Young-diagram inequalities for the SU(4) chain of linked three-pointed stars

For each n ∈ ℤ, the sites aₙ, bₙ, cₙ and dₙ have four states (colours), P swaps two sites, and

H = Σₙ [2 [P(aₙ, bₙ) + P(bₙ, cₙ) + P(bₙ, dₙ)] + 3 P(dₙ, aₙ₊₁)].

Bound the ground-state energy per cell, e, in exact rationals.

Bounds and percentage ranges are rounded outwards (lower ends down, upper ends up), but values after ≈ are rounded to the nearest. The gap and percentages come from the printed bounds.

Averaged over n, let x = ⟨P(aₙ, bₙ) + P(bₙ, dₙ)⟩/2, y = ⟨P(bₙ, cₙ)⟩ and z = ⟨P(dₙ, aₙ₊₁)⟩, so that e = 4x + 2y + 3z. A block here is two groups of sites, with one coupling inside each and one between them. The sum P(A) of all swaps in a group equals Σ(column − row) over the boxes of its Young diagram, which has at most four rows and is written by row lengths. The swaps across are P(A; B) = P(A ∪ B) − P(A) − P(B), and α⊗β → γ gives the diagrams of A, B and A ∪ B. A block's lowest level, averaged over its images under the lattice's symmetries, is a linear inequality on the means, and a linear program combines these.

Single bonds give x ≥ −1, y ≥ −1 and z ≥ −1, so e ≥ −4 − 2 − 3 = −9. Such blocks of three, four, five or six gain nothing in x, y and z alone.

Bring in the uncoupled p = ⟨P(bₙ, aₙ₊₁) + P(dₙ, bₙ₊₁)⟩/2, which must cancel in the end:
- P(d₁, a₂, c₂, d₂, a₃; b₂) is least for [221]⊗[1] → [2211], at −5 + 2 = −3, tied with [311]⊗[1] → [3111], so 2x + y + 2p ≥ −3.
- 2P(d₁, b₂; a₂) − P(d₁, b₂) is least for [11]⊗[1] → [111], at 2(−3 + 1) − (−1) = −3, tied with [2]⊗[1] → [21], so 2x + 2z − p ≥ −3.
Then e = (2/3)(2x + y + 2p) + (4/3)(2x + 2z − p) + (4/3)y + (1/3)z ≥ −2 − 4 − 4/3 − 1/3 = −23/3 ≈ −7.6667. An optimal point is x = −2/3, y = −1, z = −1, p = −1/3.

All two-group blocks of up to six among seven consecutive sites (ordered a₁, b₁, c₁, d₁, a₂, …), with 16 unknowns, stay at −23/3. The uncoupled p was picked with hindsight, by trying subsets of the means in this program's certificate.

From above, take products of antisymmetrized blocks. A swap is −1 inside one, and between blocks its mean is the chance of equal colours. Periods of 1, 2 and 3 cells were searched.
- Single sites, repeated every cell: give colour 1 to a₁, c₁, colour 2 to b₁ and colour 3 to d₁. Then x = 0, y = 0 and z = 0, so e ≤ 0.
- Pairs, repeated every cell: antisymmetrize b₁c₁ in colours {1, 2} and d₁a₂ in colours {3, 4}. Then x = 0, y = −1 and z = −1, so e ≤ −5.
- Up to four sites, repeated every cell: antisymmetrize b₁c₁d₁a₂ in a singlet. Then x = (1/4 − 1)/2 = −3/8, y = −1 and z = −1, so e ≤ −13/2 = −6.5.

Numerically, weighted clusters of 8 sites certify e ≥ −7.415 (0.4 s for the best cluster tried), and a matrix-product state of bond dimension 32 certifies e ≤ −7.063 (3 s). The gap between the rational bounds −23/3 and −13/2 is 1.17, about 13% of the best upper bound's depth below the infinite-temperature energy of 2.25. By the numerical bounds, the rational lower bound's own error is 21 to 52% of that gap.

The matrix-product state has x = −0.599, y = −0.955, z = −0.920 and p = −0.263 (uncertified).